The one-dimensional soft-Coulomb model of [Li–He]⁺

Four electrons on a continuous line repel by w(r) = 1/√(r² + 1), in atomic units. Fixed nuclei of charges 3 and 2 at x = −2 and 2 attract each with v(x) = −3/√((x + 2)² + 1) − 2/√((x − 2)² + 1). E is the lowest triplet, and E′ the second triplet. Nuclear repulsion is not included.

Bounds, including those on v, orbital energies and Onsager's cost, are rounded outwards (lower ones down, upper ones up). Gaps and the percentage recovered come from the printed numbers.

Cutting the line at ±17 with Neumann conditions can only lower E, and v ≥ −0.305 outside. With one, two, three or four electrons out there, their repulsion dropped and the rest bounded as below, the energy is at least −6.623 − 0.305 = −6.928, −4.955 − 2 × 0.305 = −5.565, −2.846 − 3 × 0.305 = −3.761 or −4 × 0.305 = −1.220. So a lower bound for |x| < 17 holds on the whole line, up to −6.928.

At the nuclei, v(−2) = −3 − 2/√17 = −3.485 and v(2) = −3/√17 − 2 = −2.728. Inside the cuts, orbitals 1 to 5 have energies of at least −2.846, −2.284, −1.891, −1.453, −1.115. Dropping w gives E ≥ −2 × 2.846 − 2.284 − 1.891 = −9.867.

Onsager: w is positive definite, so the four electrons with countercharges 1.9 and 1.2 at −2 and 2 have energy ≥ 0, self-terms included. In place of their repulsion, v becomes −1.1/√((x + 2)² + 1) − 0.8/√((x − 2)² + 1), at a cost of ½(4 + 1.9² + 1.2²)w(0) + 2.28w(4) ≤ 5.078. The new levels inside the cuts give E ≥ −2 × 0.975 − 0.775 − 0.472 − 5.078 = −8.275, recovering 60% of w's effect (about 2.65).

A preliminary trial state gives E ≤ −7.21. Bazley's inequality w ≥ P[P(w + c)⁻¹P]⁻¹P − c holds for any projection P and shift c > 0. If P keeps the orbital products with energy under the cutoff −7.21 + 6c, all others stay at or above −7.21, and a finite matrix gives the bound. Projected singly, the pairs in the orbitals (1,1,2,3), even or odd under exchange, would trade means for harmonic means:
pair | number | ⟨w⟩ | 1/⟨1/(w + 0.02)⟩ − 0.02
(1,1) even | 1 | 0.780 | 0.721
(1,2) odd | 1.5 | 0.340 − 0.021 ≈ 0.319 | 0.285
(1,2) even | 0.5 | 0.340 + 0.021 ≈ 0.361 | 0.300
(1,3) odd | 1.5 | 0.548 − 0.078 ≈ 0.470 | 0.393
(1,3) even | 0.5 | 0.548 + 0.078 ≈ 0.626 | 0.470
(2,3) odd | 1 | 0.443 − 0.089 ≈ 0.354 | 0.292
First order is about −9.867 + 0.780 + 1.5 × 0.319 + 0.5 × 0.361 + 1.5 × 0.470 + 0.5 × 0.626 + 0.354 ≈ −7.056. The cutoff −7.09 keeps 137 triplets and gives −7.244. The best trial state's main configurations in the first eight orbitals have these uncertified weights.
orbitals | energy | in that matrix's lowest state | in the best trial state
(1,1,2,3) | −2 × 2.846 − 2.284 − 1.891 = −9.867 | 0.7553 | 0.7505
(1,1,2,5) | −2 × 2.846 − 2.284 − 1.115 = −9.091 | 0.1212 | 0.1244
(1,1,2,4) | −2 × 2.846 − 2.284 − 1.453 = −9.429 | 0.0778 | 0.0750
(1,2,3,4) | −2.846 − 2.284 − 1.891 − 1.453 = −8.474 | 0.0198 | 0.0212
(1,1,3,4) | −2 × 2.846 − 1.891 − 1.453 = −9.036 | 0.0097 | 0.0102
(1,2,3,3) | −2.846 − 2.284 − 2 × 1.891 = −8.912 | 0.0053 | 0.0048
(1,2,2,4) | −2.846 − 2 × 2.284 − 1.453 = −8.867 | 0.0021 | 0.0022
all others | – | 0.0088 | 0.0117

Rayleigh–Ritz with walls at ±17 gives upper bounds, and gaps are relative to w's effect, 2.65.
c | cutoff | Neumann states | lower | upper | gap | time
0.02 | −7.09 | 137 | −7.244 | −7.218 | 0.98% | 0.096 s
0.15 | −6.31 | 366 | −7.231 | −7.220 | 0.42% | 0.18 s
0.3 | −5.41 | 1035 | −7.2258 | −7.2208 | 0.19% | 0.85 s
At the fixed cutoff −6.31, c = 0.0075 gives −7.2346, c = 0.075 gives −7.2325, c = 0.15 gives −7.2309 and c = 0.165 gives only the omitted states' −6.31 − 6 × 0.165 = −7.3. Altogether −7.2258 ≤ E ≤ −7.2208.

The same method encloses the other state.
state | bound without w (inside the cuts) | main orbitals and weight | lower | upper | minus E
second triplet | −9.429 | (1,1,2,4), 53% | −7.0161 | −7.0114 | [0.2047, 0.2144]

Moving the two nuclei gives:
distance | nuclear repulsion | that plus E | E′ − E
3 | 6w(3) = 1.8974 | [−5.7183, −5.7100] | [0.2159, 0.2317]
3.5 | 6w(3.5) = 1.6483 | [−5.7531, −5.7448] | [0.2110, 0.2268]
4 | 6w(4) = 1.45521 | [−5.7706, −5.7655] | [0.2047, 0.2144]
4.5 | 6w(4.5) = 1.3016 | [−5.7838, −5.7755] | [0.1831, 0.2033]
5.5 | 6w(5.5) = 1.0733 | [−5.7857, −5.7774] | [0.1427, 0.1640]